Thermal magnetization of the spin-½ anisotropic XY ferromagnet in a field on the chain with third neighbours at T = 20

The infinite chain with third neighbours has a site at each integer. Sites that differ by 1 share a bond of type 1, and those that differ by 3 share a bond of type 2. Each site has Pauli matrices X, Y, Z, and H is the sum of −2 XᵢXⱼ − YᵢYⱼ over bonds of type 1, −4 XᵢXⱼ − 2 YᵢYⱼ over bonds of type 2 and −3 Zᵢ over sites. Bound ⟨Z₁⟩, where spin 1 is on the site at 0, in any equilibrium state at temperature T = 20 that has all of H's symmetries.

Bounds are rounded outwards (lower ones down, upper ones up), unless marked "about". Gaps come from the printed numbers.

In equilibrium no local operator a can lower the free energy, which gives the energy–entropy balance ⟨a†[H,a]⟩/T ≥ ⟨a†a⟩ ln(⟨a†a⟩/⟨aa†⟩). The right side is convex, and so at least its tangent (1 + t)⟨a†a⟩ − c⟨aa†⟩ whenever c ≥ eᵗ.

Let spins 2, 3, 4, 5, 6, 7 and 8 be those at positions 3, 1, −1, −3, 4, 2 and 6. Then [H, X₁] = 2iZ₁Y₃ + 2iZ₁Y₄ + 4iZ₁Y₂ + 4iZ₁Y₅ − 6iY₁ and [H, Z₁] = 4iY₁X₃ + 4iY₁X₄ − 2iX₁Y₃ − 2iX₁Y₄ + 8iY₁X₂ + 8iY₁X₅ − 4iX₁Y₂ − 4iX₁Y₅, and so on. Symmetry, with complex conjugation, reduces the averages needed below to m₁ = ⟨Z₁⟩, m₂ = ⟨X₁X₂⟩, m₃ = ⟨Y₁Y₂⟩, m₄ = ⟨Y₁Y₃⟩, m₅ = ⟨X₁X₃⟩, m₆ = ⟨Z₁Z₂⟩, m₇ = ⟨Z₁Y₂Y₄⟩, m₈ = ⟨Z₁Y₂Y₃⟩, m₉ = ⟨Z₁Y₂Y₅⟩, m₁₀ = ⟨Z₁X₂X₄⟩, m₁₁ = ⟨Z₁X₂X₃⟩ and m₁₂ = ⟨Z₁X₂X₅⟩. Each inequality is scaled to whole numbers.

For a lower bound:
a = X₂ + iY₂ has ⟨a†a⟩ = 2 − 2m₁, ⟨aa†⟩ = 2 + 2m₁ and ⟨a†[H,a]⟩ = −12 + 12m₁ + 16m₂ + 8m₃ + 4m₄ + 8m₅, and with t = 1/2, c = 5/3 gives −4 + 104m₁ + 12m₂ + 6m₃ + 3m₄ + 6m₅ ≥ 0.
As no m exceeds 1 in size, m₁ ≥ −23/104, about −0.221.

For an upper bound:
a = X₂ − iY₂ + X₁ − iY₁ has ⟨a†a⟩ = 4 + 4m₁ + 2m₂ + 2m₃, ⟨aa†⟩ = 4 − 4m₁ + 2m₂ + 2m₃ and ⟨a†[H,a]⟩ = 24 + 44m₂ + 28m₃ + 8m₄ + 16m₅ − 24m₆ − 4m₇ − 4m₈ − 8m₉ − 8m₁₀ − 8m₁₁ − 16m₁₂, and with t = 1/2, c = 5/3 gives 28 − 190m₁ + 38m₂ + 26m₃ + 6m₄ + 12m₅ − 18m₆ − 3m₇ − 3m₈ − 6m₉ − 6m₁₀ − 6m₁₁ − 12m₁₂ ≥ 0.
a = X₂ − iY₂ − X₁ + iY₁ has ⟨a†a⟩ = 4 + 4m₁ − 2m₂ − 2m₃, ⟨aa†⟩ = 4 − 4m₁ − 2m₂ − 2m₃ and ⟨a†[H,a]⟩ = 24 + 48m₁ + 20m₂ + 4m₃ + 8m₄ + 16m₅ + 24m₆ + 4m₇ + 4m₈ + 8m₉ + 8m₁₀ + 8m₁₁ + 16m₁₂, and with t = 1, c = 11/4 gives 42 − 166m₁ − 5m₂ − 13m₃ + 4m₄ + 8m₅ + 12m₆ + 2m₇ + 2m₈ + 4m₉ + 4m₁₀ + 4m₁₁ + 8m₁₂ ≥ 0.
Added with weights 1, 2, these make 112 − 522m₁ + 28m₂ + 14m₄ + 28m₅ + 6m₆ + m₇ + m₈ + 2m₉ + 2m₁₀ + 2m₁₁ + 4m₁₂ ≥ 0. As no m exceeds 1 in size, m₁ ≤ 100/261, about 0.383.

Imposing this for every a on k connected sites, at 12 equally spaced t up to ±0.6875, with stationarity and positive density matrices on k + 1 sites, is a semidefinite program. Gaps are relative to a 14-site cluster's uncertified 0.14.
k | shapes of k sites | unknown averages | m₁ ≥ | m₁ ≤ | gap | time
1 | 1 | 7 | −0.158 | 0.348 | 361% | 0.09 s
2 | 2 | 40 | 0.076 | 0.207 | 94% | 0.3 s
3 | 4 | 298 | 0.097 | 0.185 | 63% | 11 s

At k = 3, the range is [−0.968, 0.968] without the balance inequalities, [0.095, 0.322] with only the negative t, [0.088, 0.185] with only the positive t, and [0.095, 0.188] with four t up to ±0.5625. Leaving out stationarity gives [0.095, 0.186]. At other temperatures, with the t spaced to suit, it is [0.034, 0.040] at T = 80, [0.063, 0.085] at T = 40, [0.072, 0.376] at T = 10 and [0.001, 0.551] at T = 5.